Bounds from closed walks for the mass-imbalanced Hubbard model on a two-dimensional net with 14-rings and five sites per cell at n = 1

Spin-½ electrons move on an infinite two-dimensional lattice with sites A, B, C, D and E in each cell. Each cell's bonds, with the far end's cell offset in brackets, are of four types:
  α: B–C, with t↑ = 1, t↓ = 0.5
  β: C–D, C–E, with t↑ = 1, t↓ = 0.5
  γ: B–B(1,1), with t↑ = 1, t↓ = 0.5
  δ: A–D, A–E(0,1), with t↑ = 1.5, t↓ = 0.75
Coordination numbers are 2 for A, D and E, and 3 for B and C.

  H = Σ_bonds [−t↑ T↑_ij − t↓ T↓_ij] + Σ_sites U d_i,

with T↑_ij = c†_i↑ c_j↑ + h.c., T↓_ij = c†_i↓ c_j↓ + h.c., n_i = n_i↑ + n_i↓ and d_i = n_i↑ n_i↓. Here U = 10. There is n = 1 electron per site, with any magnetization, and e is the ground-state energy per site. What do closed walks prove about e and ⟨d⟩?

Bounds are rounded outwards (lower ones down, upper ones up), and a tiny safety margin can shift even round values. Gaps come from the printed bounds, as does the percentage after “at least”, which is rounded down.

The Langer–Mattis bound. The lattice is bipartite, so averaging over particle–hole conjugation makes every ⟨n_iσ⟩ = ½. Then b_iσ = (2n_i,−σ − 1)c_iσ has {b, b†} = 1 and ⟨{c, b†}⟩ = 0, so c and b obey Pauli's principle as two orbitals would. Since d = (c†b + b†c)/4 + n_σ/2, H is quadratic in them apart from U/4 per site, and a level ε of the spin-up hopping matrix gives the block [[ε, 5/3], [5/3, 0]] for spin up and 0.5 times that for spin down, with U shared in the ratio of the hoppings. Filling the negative levels gives
  e ≥ 2.5 − avg √(0.5625ε² + 6.25),
where avg is the mean over that matrix's spectrum. The Fermi sea of the mean hopping in a staggered magnetic field ±Δ has ⟨d_i⟩ = ¼ − m_i², m_i being its staggered shift of ⟨n_i↑⟩. With |U|m² ≥ 2Δm − Δ²/|U|,
  e ≤ 2.5 + Δ²/10 − avg √(0.5625ε² + Δ²).

At wave vector k the levels solve ε⁵ + (2 cos(k₁ + k₂))ε⁴ − 7.5ε³ − (13 cos(k₁ + k₂))ε² + (9 − 4.5 cos k₂)ε − 4.5 cos k₁ + 9 cos(k₁ + k₂) − 4.5 cos(k₁ + 2k₂) = 0. Let w count the walks of j steps to each site, weighted by the product of their t. Then Σw², averaged over the start, is M_2j = avg ε^2j.
  From A, by j:
    1: 1.5 on D, E(0,1). Σw² = 4.5.
    2: 4.5 on A; 1.5 on C, C(0,1). Σw² = 24.75.
    3: 8.25 on D, E(0,1); 1.5 on B, E, B(0,1), D(0,1). Σw² = 145.125.
    4: 24.75 on A; 11.25 on C, C(0,1); 2.25 on A(0,−1), A(0,1); 1.5 on B(−1,−1), B(−1,0), B(1,1), B(1,2). Σw² = 884.8125.
    5: 48.375 on D, E(0,1); 14.625 on E, D(0,1); 14.25 on B, B(0,1); 3.375 on D(0,−1), E(0,2); 1.5 on B(−2,−2), B(−2,−1), C(−1,−1), C(−1,0), C(1,1), C(1,2), B(2,2), B(2,3). Σw² ≈ 5555.0.
  From B, by j:
    1: 1 on B(−1,−1), C, B(1,1). Σw² = 3.
    2: 3 on B; 1 on B(−2,−2), C(−1,−1), D, E, C(1,1), B(2,2). Σw² = 15.
    3: 5 on B(−1,−1), C, B(1,1); 1.5 on A(0,−1), A; 1 on B(−3,−3), C(−2,−2), D(−1,−1), E(−1,−1), D(1,1), E(1,1), C(2,2), B(3,3). Σw² = 87.5.
    4: 15 on B; 7.25 on D, E; 7 on B(−2,−2), C(−1,−1), C(1,1), B(2,2); 2.25 on D(0,−1), E(0,1); 1.5 on A(−1,−2), A(−1,−1), A(1,0), A(1,1); 1 on B(−4,−4), C(−3,−3), D(−2,−2), E(−2,−2), D(2,2), E(2,2), C(3,3), B(4,4). Σw² = 553.25.
  From C, by j:
    1: 1 on B, D, E. Σw² = 3.
    2: 3 on C; 1.5 on A(0,−1), A; 1 on B(−1,−1), B(1,1). Σw² = 15.5.
    3: 5.25 on D, E; 5 on B; 2.25 on D(0,−1), E(0,1); 1 on B(−2,−2), C(−1,−1), C(1,1), B(2,2). Σw² = 94.25.
    4: 15.5 on C; 11.25 on A(0,−1), A; 7 on B(−1,−1), B(1,1); 2.25 on C(0,−1), C(0,1); 1 on B(−3,−3), C(−2,−2), D(−1,−1), E(−1,−1), D(1,1), E(1,1), C(2,2), B(3,3). Σw² = 609.5.
  From D (and likewise E), by j:
    1: 1.5 on A; 1 on C. Σw² = 3.25.
    2: 3.25 on D; 2.25 on E(0,1); 1 on B, E. Σw² = 17.625.
    3: 8.25 on A; 5.25 on C; 2.25 on C(0,1); 1.5 on A(0,−1); 1 on B(−1,−1), B(1,1). Σw² = 104.9375.
    4: 17.625 on D; 14.625 on E(0,1); 7.5 on E; 7.25 on B; 2.25 on D(0,−1), B(0,1), D(0,1); 1 on B(−2,−2), C(−1,−1), C(1,1), B(2,2). Σw² = 652.53125.
Carried on to j = 6, this gives M_2 = (4.5 + 3 + 3 + 2 × 3.25)/5 = 3.4, M_4 = (24.75 + 15 + 15.5 + 2 × 17.625)/5 = 18.1, M_6 = (145.125 + 87.5 + 94.25 + 2 × 104.9375)/5 = 107.35, M_8 = 670.525, M_10 = 4326.7125 and M_12 ≈ 28577. Numbers marked ≈ are rounded from exact fractions, which the later steps use.

In x = ε², the square root has negative even derivatives and positive odd ones. So Gauss's quadrature overestimates its mean, and Radau's, with an extra node at x = 0, underestimates it.
  One Gauss node, at M_2: e ≥ 2.5 − √(0.5625 × 3.4 + 6.25) ≥ −0.3571.
  One Radau node, at M_4/M_2 = 181/34 with weight M_2²/M_4 = 578/905, and Δ = 4.8: 2.5 + 2.304 − (327/905) × 4.8 − (578/905)√(0.5625 × 181/34 + 23.04) gives e ≤ −0.1891.
More nodes are zeros of the orthogonal polynomials P_(j+1) = εP_j − a_j P_(j−1), with a_j = 3.4, 327/170, 3115/1853, 136102/67907, ≈2.0432, ≈1.9518. An equation with ≈ has rounded coefficients, and the nodes solve the exact one. Each sum is of weight × square root, and its bound is certified from unrounded values.
  Gauss, to M_6: 218x² − 1527x + 1246 = 0 at 0.94291 and 6.06168; 0.51998 × 2.60392 + 0.48002 × 3.10800 ≈ 2.84589, so e ≥ −0.3459.
  Radau, to M_8, Δ = 4.8: 1246x² − 11225x + 20416 = 0 at 2.52843 and 6.48040; 0.23529 × 4.80000 + 0.39364 × 4.94593 + 0.37107 × 5.16577 ≈ 4.99317, so e ≤ −0.1891.
  Gauss, to M_10: x³ − 11.052x² + 30.697x − 11.678 ≈ 0 at 0.45054, 3.82523 and 6.77631; 0.37361 × 2.55018 + 0.34324 × 2.89857 + 0.28315 × 3.17201 ≈ 2.84583, so e ≥ −0.3459.
  Radau, to M_12, Δ = 4.8: x³ − 13.004x² + 48.28x − 43.658 ≈ 0 at 1.33503, 4.67766 and 6.99114; 0.17235 × 4.80000 + 0.29049 × 4.87760 + 0.32124 × 5.06667 + 0.21592 × 5.19351 ≈ 4.99317, so e ≤ −0.1891.
Walks of 16, 24 or 32 steps give −0.3459 ≤ e ≤ −0.1891, in <0.1 s. By Radau's rule the lower formula is at most −0.3458.

Anderson's bound instead spreads one cell of H − μN over equivalent terms of an operator h on the sites A00 B00 C00 D00 E00 B11 (I), A00 B00 C00 D00 E00 E01 (II) and B00 B11 C11 D11 E11 B22 (III), numbered from 1, and takes its lowest level over all particle numbers. Sites are named by position, so B10 is site B of cell (1,0). The best weights, at μ = 5, round to
  h on I = 0, so it is unused.
  h on II = −0.2 T↓_23 − 0.72 T↓_34 − 0.2 T↓_35 − 1.01 T↓_14 − 0.49 T↓_16 − 0.39 T↑_23 − 1.4 T↑_34 − 0.38 T↑_35 − 2.15 T↑_14 − 0.85 T↑_16 + 10 d_1 + 0.06 d_2 + 7.47 d_3 + 19.6 d_4 + 0.23 d_5 + 0.17 d_6 − 5 n_1 − 0.03 n_2 − 3.73 n_3 − 9.8 n_4 − 0.12 n_5 − 0.08 n_6.
  h on III = −0.3 T↓_23 − 0.08(T↓_34 + T↓_35)/2 − 0.5(T↓_12 + T↓_26)/2 − 0.61 T↑_23 − 0.22(T↑_34 + T↑_35)/2 − (T↑_12 + T↑_26)/2 + 0.76(d_1 + d_6)/2 + 9.18 d_2 + 2.53 d_3 − 0.38(n_1 + n_6)/2 − 4.59 n_2 − 1.27 n_3.
With 0, 1, 2, … electrons the lowest levels are about 0.000, 0.000, 0.000, 0.000, 0.000, 0.000, 0.000, 0.000, 0.000, 0.000, 0.000, 0.000, 0.000 on I; 0.00, −10.87, −15.82, −19.49, −19.68, −19.802, −19.842, −19.802, −19.68, −19.49, −15.81, −10.86, 0.01 on II; 0.00, −4.80, −6.10, −6.37, −6.530, −6.538, −6.538, −6.538, −6.530, −6.37, −6.10, −4.81, −0.01 on III. The proved minima give e ≥ [−0.0001 − 19.8418 − 6.5382 + 5 × 5]/5 ≥ −0.2761. Keeping more decimals of the minima gives −0.2760.
Below, U varies, and the best bounds' gap is relative to |upper bound|.
U | Langer–Mattis | cluster | upper bound | gap
2.5 | −0.8012 | −0.8030 | −0.6453 | 24%
5 | −0.5713 | −0.5152 | −0.3659 | 41%
10 | −0.3459 | −0.2760 | −0.1891 | 46%
20 | −0.1859 | −0.1391 | −0.0953 | 46%
40 | −0.0950 | −0.0693 | −0.0477 | 45%
The cluster is better at U = 5, 10, 20 and 40. At large U the two formulas tend to −3.825/|U| and −1.9125/|U|.

At U = 10, a matrix-product state of bond dimension 120 on independent strips improves the upper bound to −0.2414, so at least 33% of the gap between the two 32-step bounds lies on the upper side. Thus −0.2760 ≤ e ≤ −0.2414. The lower bound comes from the cluster, as worked above. Since e is concave in U with slope ⟨d⟩, the chord to U = 20 gives ⟨d⟩ ≥ (−0.1391 + 0.2414)/10 ≥ 0.010, and that to U = 5 gives ⟨d⟩ ≤ (−0.2414 + 0.5152)/5 ≤ 0.055. Uncertified, the lower formula's slope is 0.029, and the best trial state has 0.022.